Sobolev-type inequalities for a Coulomb-plus-quadratic potential in three dimensions

(a) A particle in three dimensions has H = −∇² + V with V = 2r² − 1/r (ħ²/2m = 1). E₀ is its lowest energy with angular momentum ℓ = 1. Bound E₀ from below by integrals over the classically allowed region.
(b) As in (a), with V = 2r² − 6/r.

Bounds are rounded outwards (lower ones down, upper ones up), and integrals are rounded up. Gaps and percentages come from the rounded numbers as printed.

(a) Writing ψ = rYf(r), with Y a spherical harmonic, makes f a radial function in 5 dimensions, with ∇²f = f″ + 4f′/r and weight r⁴.

On the line, a well −v binds with energy at most κ², where κ^(2p − 1) = Cₚ∫vᵖ, C₁ = 1/2, C₂ = 3/16 and C₃ = 5/36 (Keller's sharp form of Sobolev's inequality). In the variable ln r, H ≥ μ says that the well r²(μ − V) binds with κ ≤ 3/2. V increases, so for μ = V(R) it is enough that Cₚ∫r^(2p − 1)(μ − V)ᵖ dr over (0, R) is at most (3/2)^(2p − 1).

With r = Rs, μ − V = a(1 − s²) + b(1/s − 1), where a = 2R² and b = 1/R. Let Iₚ = ∫r^(2p − 1)(μ − V)ᵖ over (0, R).

I₁ = R²(a/4 + b/2) = R⁴/2 + R/2. At R = 1.45, with each term rounded up, that is at most 2.211 + 0.725 = 2.936, within the allowed 3, so E₀ ≥ 2·1.45² − 1/1.45 = 20389/5800 > 3.515.

I₂ = R⁴(a²/24 + ab/10 + b²/12) = R⁸/6 + R⁵/5 + R²/12. At R = 1.74, with each term rounded up, that is at most 14.01 + 3.19 + 0.26 = 17.46, within the allowed 18, so E₀ ≥ 2·1.74² − 1/1.74 > 5.480.

I₃ = R⁶(a³/120 + 11a²b/420 + 9ab²/280 + b³/60) = R¹²/15 + 11R⁹/105 + 9R⁶/140 + R³/60. At R = 1.7, with each term rounded up, that is at most 38.85 + 12.43 + 1.56 + 0.09 = 52.93, within the allowed 2187/40, so E₀ ≥ 2·1.7² − 1/1.7 = 4413/850 > 5.191.

Upper bound. The mean energy of any trial state is at least E₀. The state f = e^(−a²r²/2) has ⟨rⁿ⁺²⟩/⟨rⁿ⟩ = (n + 5)/(2a²) and ⟨r⟩ = 8/(3√π·a), and kinetic energy 5a²/2. So ⟨H⟩ = 5a²/2 + 5/a² − 4a/(3√π), which has a minimum near a = 1.23, and a = 5/4 gives E₀ ≤ 125/32 + 16/5 − 5/(3√π) < 6.166.

So 5.480 ≤ E₀ ≤ 6.166, a gap of 18% of the kinetic energy (3.78). Numerically (uncertified) E₀ ≈ 6.1580. On the same scale the lower bounds 3.515, 5.480 and 5.191 miss it by 70%, 18% and 26%, and the upper by 0.21%.

(b) With r = Rs, μ − V = a(1 − s²) + b(1/s − 1), where a = 2R² and b = 6/R.

I₁ = R²(a/4 + b/2) = R⁴/2 + 3R. At R = 0.85, with each term rounded up, that is at most 0.262 + 2.55 = 2.812, within the allowed 3, so E₀ ≥ 2·0.85² − 6/0.85 = −19087/3400 > −5.614.

I₂ = R⁴(a²/24 + ab/10 + b²/12) = R⁸/6 + 6R⁵/5 + 3R². At R = 1.46, with each term rounded up, that is at most 3.45 + 7.97 + 6.4 = 17.82, within the allowed 18, so E₀ ≥ 2·1.46² − 6/1.46 = 14017/91250 > 0.153.

I₃ = R⁶(a³/120 + 11a²b/420 + 9ab²/280 + b³/60) = R¹²/15 + 22R⁹/35 + 81R⁶/35 + 18R³/5. At R = 1.44, with each term rounded up, that is at most 5.3 + 16.74 + 20.64 + 10.75 = 53.43, within the allowed 2187/40, so E₀ ≥ 2·1.44² − 6/1.44 = −73/3750 > −0.020.

Upper bound. The state f = e^(−a²r²/2) has ⟨rⁿ⁺²⟩/⟨rⁿ⟩ = (n + 5)/(2a²) and ⟨r⟩ = 8/(3√π·a), and kinetic energy 5a²/2. So ⟨H⟩ = 5a²/2 + 5/a² − 8a/√π, which has a minimum near a = 1.50, and a = 3/2 gives E₀ ≤ 45/8 + 20/9 − 12/√π = 565/72 − 12/√π < 1.077.

A more flexible state does better. Take f = (1 + 5r)φ with φ = e^(−10r/3), so that f′/φ = 5/3 − 50r/3. Averaging over the normalized φ², ⟨rⁿ⁺¹⟩/⟨rⁿ⟩ = 3(n + 5)/20, so ⟨1/r⟩ = 5/3, ⟨r⟩ = 3/4, ⟨r²⟩ = 27/40, ⟨r³⟩ = 567/800 and ⟨r⁴⟩ = 1701/2000. Then
  norm = ⟨25r² + 10r + 1⟩ = 135/8 + 15/2 + 1 = 203/8
  kinetic = ⟨2500r²/9 − 500r/9 + 25/9⟩ = 375/2 − 125/3 + 25/9 = 2675/18
  potential = ⟨50r⁴ + 20r³ + 2r² − 150r − 60 − 6/r⟩ = 1701/40 + 567/40 + 27/20 − 225/2 − 60 − 10 = −2489/20
and E₀ ≤ (2675/18 − 2489/20)/(203/8) = 8698/9135 < 0.953.

So 0.153 ≤ E₀ ≤ 0.953, a gap of 14% of the kinetic energy (5.80). Numerically (uncertified) E₀ ≈ 0.9084. On the same scale the lower bounds −5.614, 0.153 and −0.020 miss it by 112%, 13% and 16%, and the upper bounds 1.077 and 0.953 by 2.9% and 0.77%.